A spin-6 Bose gas with collision energies 3, 3, 3, 0, 2, 5, 1: bounds for all particle numbers

N bosons of spin f = 6 share one spatial mode, so each has 13 states. With n_F the number of pairs of total spin F = 0, 2, 4, 6, 8, 10, 12,
H = 3 n₀ + 3 n₂ + 3 n₄ + 2 n₈ + 5 n₁₀ + n₁₂.
Bound the ground-state energy E_N for every N, and the energy per pair e = lim 2E_N/N².

Bounds are rounded outwards (lower ones down, upper ones up), and the certificate's constant and x_F terms down. Gaps and percentages come from the printed numbers.

The energy per pair is linear in the fractions x_F of pairs with each F, and any condensate bounds it from above. In one Zeeman state the x_F are squared Clebsch–Gordan coefficients, and the energies are about 1 for |6⟩, 2.913 for |5⟩, 2.345 for |4⟩, 1.720 for |3⟩, 2.118 for |2⟩, 2.208 for |1⟩ and 2.231 for |0⟩. The lowest has x = (0, 0, 0, 0, 0, 0, 1). Among all superpositions of two Zeeman states, the following have the two lowest interior minima. The state √p |4⟩ + √(1 − p) |2⟩ has at most (7174/3059) p² + 2.1178 (1 − p)² + 1.3309 p(1 − p), which is at most 1.445 at p = 0.464. The state √p |3⟩ + √(1 − p) |0⟩ has at most 1.7200 p² + 2.2308 (1 − p)² + 2.9282 p(1 − p), which is at most 1.656 at p = 3/4. A search over all 13 amplitudes finds nothing below the best of these, so e ≤ 1.000, with x ≈ (0, 0, 0, 0, 0, 0, 1.000).

For k = 1, …, 12, the rank-k multipole's square, N + 2 Σ R_k(F) n_F with the 6j symbol R_k(F) = 13{6 6 F; 6 6 k}, isn't negative. So G_k = Σ R_k(F) x_F ≥ −1/(N − 1), which tends to 0. Minimizing over the x_F under such conditions bounds e from below. Start from e ≥ 0 at x₆ = 1, and each time impose the violated one that gains most. Only the closest runners-up are named, and bounds come from the unrounded minima.
1. G₈ = (49742 x₀ − 23902 x₂ + 17461 x₄ − 16485 x₆ + 18657 x₈ + 6193 x₁₀ + 121 x₁₂)/49742 is −0.331 there. Imposing G₈ ≥ 0 gives e ≥ 0.746, at x₀ ≈ 0.2489 and x₆ ≈ 0.7511. In its place, G₅ (which was −0.17) would give 0.651, G₄ (which was −0.27) would give 0.562 and G₇ (which was −0.076) would give 0.543.
2. G₇ = (−106590 x₀ + 36822 x₂ − 6935 x₄ − 8145 x₆ + 8145 x₈ + 29425 x₁₀ + 1089 x₁₂)/106590 is −0.306 there. Imposing G₇ ≥ 0 gives e ≥ 0.956, at x₆ ≈ 0.358, x₈ ≈ 0.314 and x₁₂ ≈ 0.328. In its place, G₅ (which was −0.38) would give 0.945, G₁ (which was −0.62) would give 0.851 and G₁₁ (which was −0.095) would give 0.831.
3. G₅ = (−5236 x₀ − 578 x₂ + 2320 x₄ − 903 x₆ − 930 x₈ + 1749 x₁₀ + 484 x₁₂)/5236 is −0.087 there. Imposing G₅ ≥ 0 gives e ≥ 0.971, at x₀ ≈ 0.004, x₆ ≈ 0.183, x₈ ≈ 0.147 and x₁₂ ≈ 0.666.
All 12 now hold. As Σ x_F = 1,
3 x₀ + 3 x₂ + 3 x₄ + 2 x₈ + 5 x₁₀ + x₁₂ ≥ 0.9714 + 2.72 G₈ + 0.515 G₇ + 0.178 G₅ + 3.1773 x₂ + 1.0284 x₄ + 3.4883 x₁₀,
so for every N, 0.9714 N(N − 1) − 3.413 N ≤ 2E_N ≤ N(N − 1). This certificate is rounded.

Unrounded, the best condensate has, for k ≤ 8, G₁ ≈ 0.86, G₂ ≈ 0.63, G₃ ≈ 0.39, G₄ ≈ 0.21, G₅ ≈ 0.092, G₆ ≈ 0.034, G₇ ≈ 0.010, G₈ ≈ 0.0024. Its excess of 0.0286 over 0.9714 comes from the certificate's terms (multiplier times value in the unrounded state), led by 0.178·0.0924 for G₅ (58%), 2.72·0.00243 for G₈ (23%) and 0.515·0.0102 for G₇ (18%). The other 1% is rounding.

Any q of the bosons have at least the q-particle ground energy, so that energy per pair also bounds e. It can be taken for the plain H, or after subtracting the best multiples of the G_k.
q | levels | e ≥, plain | e ≥, with G_k | gap | time
2 | 7 | 0.000 | 0.971 | 2.2% | 1 ms
3 | 25 | 0.000 | 0.974 | 2.0% | 80 ms
4 | 86 | 0.680 | 0.994 | 0.46% | 0.2 s
6 | 676 | 0.834 | 0.996 | 0.31% | 0.7 s
Gaps are shares of 209/91 − 1.000, the gain over the mean pair energy. So 0.996 ≤ e ≤ 1.000, with the lower bound from the row q = 6, whose own certificate isn't printed.

At finite N, the bounds on E_N are:
N | ≥ (same certificate) | ≥ (linear program at this N) | ≤ (diagonalization) | ≤ (condensate)
4 | −1.0 | 0.7 | 4.1 | 6.0
5 | 1.1 | 2.3 | 8.4 | 10.0
6 | 4.3 | 5.3 | 12.6 | 15.0
8 | 13.5 | 14.0 | 28.0 | 28.0
9 | 19.6 | 20.0 | 36.0 | 36.0